Pairing of 8 active electrons in Hückel levels of a truncated icosahedron: quasi-spin bounds

Above a frozen core, the model keeps six levels (g_g+h_g, h_u, t_1u, t_1g, h_g, t_2u) at ε = 0, 0.38, 1.14, 1.38, 2.3, 2.44 (in model units), with room for Ω = 9, 5, 3, 3, 5, 3 time-reversed pairs. All 8 electrons are paired (seniority 0). With p_j pairs in level j, and S₊ = Σ S_j₊ creating a pair in any state,
H = 0.76 p₂ + 2.28 p₃ + 2.76 p₄ + 4.6 p₅ + 4.88 p₆ − G S₊S₋, G = 0.15.
Bound the lowest energy E in this sector.

Bounds are rounded outwards (lower ones down, upper ones up), and the terms that go into them to the safe side. Gaps come from the printed numbers, unless stated otherwise.

The levels are quasi-spins 9/2, 5/2, 3/2, 3/2, 5/2, 3/2, with S_j₊S_j₋ = p_j(Ω_j − p_j + 1). The Fermi sea p = (4, 0, 0, 0, 0, 0) gives E ≤ 0 − 0.15·(4·6) = −3.6. The total quasi-spin is ≤ 14, so its Casimir gives S₊S₋ ≤ 4·25 = 100 and E ≥ 0 − 0.15·100 = −15. The state φ that attains 100 fills each level to 1/7, and has energy (1/7)·56.56 − 15 ≤ −6.92.

Schur complement. The state φ draws 4 of 28 places without replacement, so its energy variance is (4·24/27)·[218.5792/28 − (56.56/28)²] ≤ 13.248. Orthogonal to φ the quasi-spin is ≤ 13, so S₊S₋ ≤ 3·24 and H ≥ 0 − 0.15·72 = −10.8. The lower root of (−6.92 − E)(−10.8 − E) = 13.248 gives E ≥ −12.99.

Cauchy–Schwarz. With weights w = 0.404, 0.226, 0.102, 0.092, 0.112, 0.064 of sum 1, S₊S₋ ≤ Σ S_j₊S_j₋/w_j, so H ≥ Σ f_j(p_j) with convex f_j:
f₁ = −(0.15/0.404) p(10 − p), increments −3.34, −2.60, −1.86, −1.11, …, 2.60
f₂ = 0.76 p − (0.15/0.226) p(6 − p), increments −2.56, −1.23, 0.10, 1.42, 2.75
f₃ = 2.28 p − (0.15/0.102) p(4 − p), increments −2.13, 0.81, 3.75
f₄ = 2.76 p − (0.15/0.092) p(4 − p), increments −2.13, 1.13, 4.39
f₅ = 4.6 p − (0.15/0.112) p(6 − p), increments −2.10, 0.58, 3.26, 5.94, 8.62
f₆ = 4.88 p − (0.15/0.064) p(4 − p), increments −2.15, 2.54, 7.22
The 4 smallest increments end at −2.15 (next: −2.13) and give p = (2, 1, 0, 0, 0, 1), so E ≥ −5.941 − 2.559 + 0 + 0 + 0 − 2.152 ≥ −10.66.

Two-level pieces. Write H as a sum of five pieces, each with one step of the spectrum and a share of G, so that E is at least the sum of their minima. With q pairs above level k, a piece is tridiagonal in q, for two quasi-spins that Perron–Frobenius makes maximal.
k | piece | quasi-spins | q | lowest ≥
1 | 0.76 q − 0.036 S₊S₋ | 9/2, 19/2 | 0 to 4 | −2.045
2 | 1.52 q − 0.0585 S₊S₋ | 7, 7 | 0 to 4 | −3.928
3 | 0.48 q − 0.015 S₊S₋ | 17/2, 11/2 | 0 to 4 | −1.090
4 | 1.84 q − 0.039 S₊S₋ | 10, 4 | 0 to 4 | −3.029
5 | 0.28 q − 0.0015 S₊S₋ | 25/2, 3/2 | 0 to 3 | −0.134
Piece 1 has diagonal (−0.864, −0.68, −0.352, 0.12, 0.736) and off-diagonal −0.036·(√456, √756, √816, 24). Shifted by 2.045, its pivots are 1.18, 0.865, 0.560, 0.276, 0.074 > 0.
Piece 2 has diagonal (−2.574, −1.405, −0.002, 1.635, 3.506) and off-diagonal −0.0585·(√616, √936, √936, √616). Shifted by 3.928, its pivots are 1.35, 0.966, 0.610, 0.314, 0.71 > 0.
Piece 5 has diagonal (−0.132, 0.172, 0.482, 0.798) and off-diagonal −0.0015·(√264, √276, 12). Shifted by 0.134, its pivots are 0.00200, 0.00900, 0.547, 0.93 > 0.
Summing all five, E ≥ −10.23.

Barta. No off-diagonal element of H is positive, so E is at least the least local energy Hψ/ψ of any ψ > 0. With the amplitude Π x_j^p_j on each placement of the 4 pairs, Hψ/ψ = Σ 2ε_j p_j − G[4 + (Σ p_j/x_j)(Σ (Ω_j − p_j) x_j)]. For x = 1, 0.791, 0.558, 0.511, 0.385, 0.371, the five lowest of the 123 fillings p and the highest are
(0, 0, 0, 0, 1, 3): 19.24 − 0.15·(4 + 10.6837·17.702) ≥ −9.729
(0, 0, 0, 0, 2, 2): 18.96 − 0.15·(4 + 10.5857·17.688) ≥ −9.726
(0, 4, 0, 0, 0, 0): 3.04 − 0.15·(4 + 5.0569·16.036) ≥ −9.724
(0, 0, 0, 0, 3, 1): 18.68 − 0.15·(4 + 10.4877·17.674) ≥ −9.724
(0, 0, 0, 0, 4, 0): 18.4 − 0.15·(4 + 10.3897·17.66) ≥ −9.723
(2, 0, 0, 0, 0, 2): 9.76 − 0.15·(4 + 7.3909·16.458) ≥ −9.086
So E ≥ −9.729.

The projected BCS state (S₁₊ + 0.8 S₂₊ + 0.55 S₃₊ + 0.5 S₄₊ + 0.37 S₅₊ + 0.35 S₆₊)⁴|0⟩/4! has a squared norm of about 1478, the t⁴ coefficient of (1 + t)⁹ (1 + 0.64 t)⁵ (1 + 0.3025 t)³ (1 + 0.25 t)³ (1 + 0.1369 t)⁵ (1 + 0.1225 t)³. It has ⟨p⟩ ≈ 2.30, 0.882, 0.269, 0.225, 0.211, 0.113 and, from unrounded values, Σ 2ε_j⟨p_j⟩ ≤ 3.42837 and ⟨S₊S₋⟩ ≥ 86.41306, so E ≤ 3.42837 − 0.15·86.41306 ≤ −9.5335. Barta's least and greatest local energies Hψ/ψ for a converged ψ > 0 (123 components, 20 ms) give −9.5344 ≤ E ≤ −9.5343, with ⟨p⟩ ≈ 2.30, 0.874, 0.270, 0.226, 0.210, 0.116. That upper bound is a gain of 5.9343 on the sea, of which this projected state misses 0.013%.

The column G = 0.15 gives the gap from each lower bound above to −9.5343, as a share of that gain. The other two use their own gains, and retuned, unrounded bounds.
method | G = 0.0375 | G = 0.15 | G = 0.6 | time
Casimir | 538% | 92% | 19% | <1 ms
Schur | 649% | 58% | 1.5% | <1 ms
Cauchy–Schwarz | 7.1% | 19% | 15% | 70 ms
two-level pieces | 85% | 12% | 0.72% | 0.1 s
Barta | 21% | 3.3% | 0.22% | 50 ms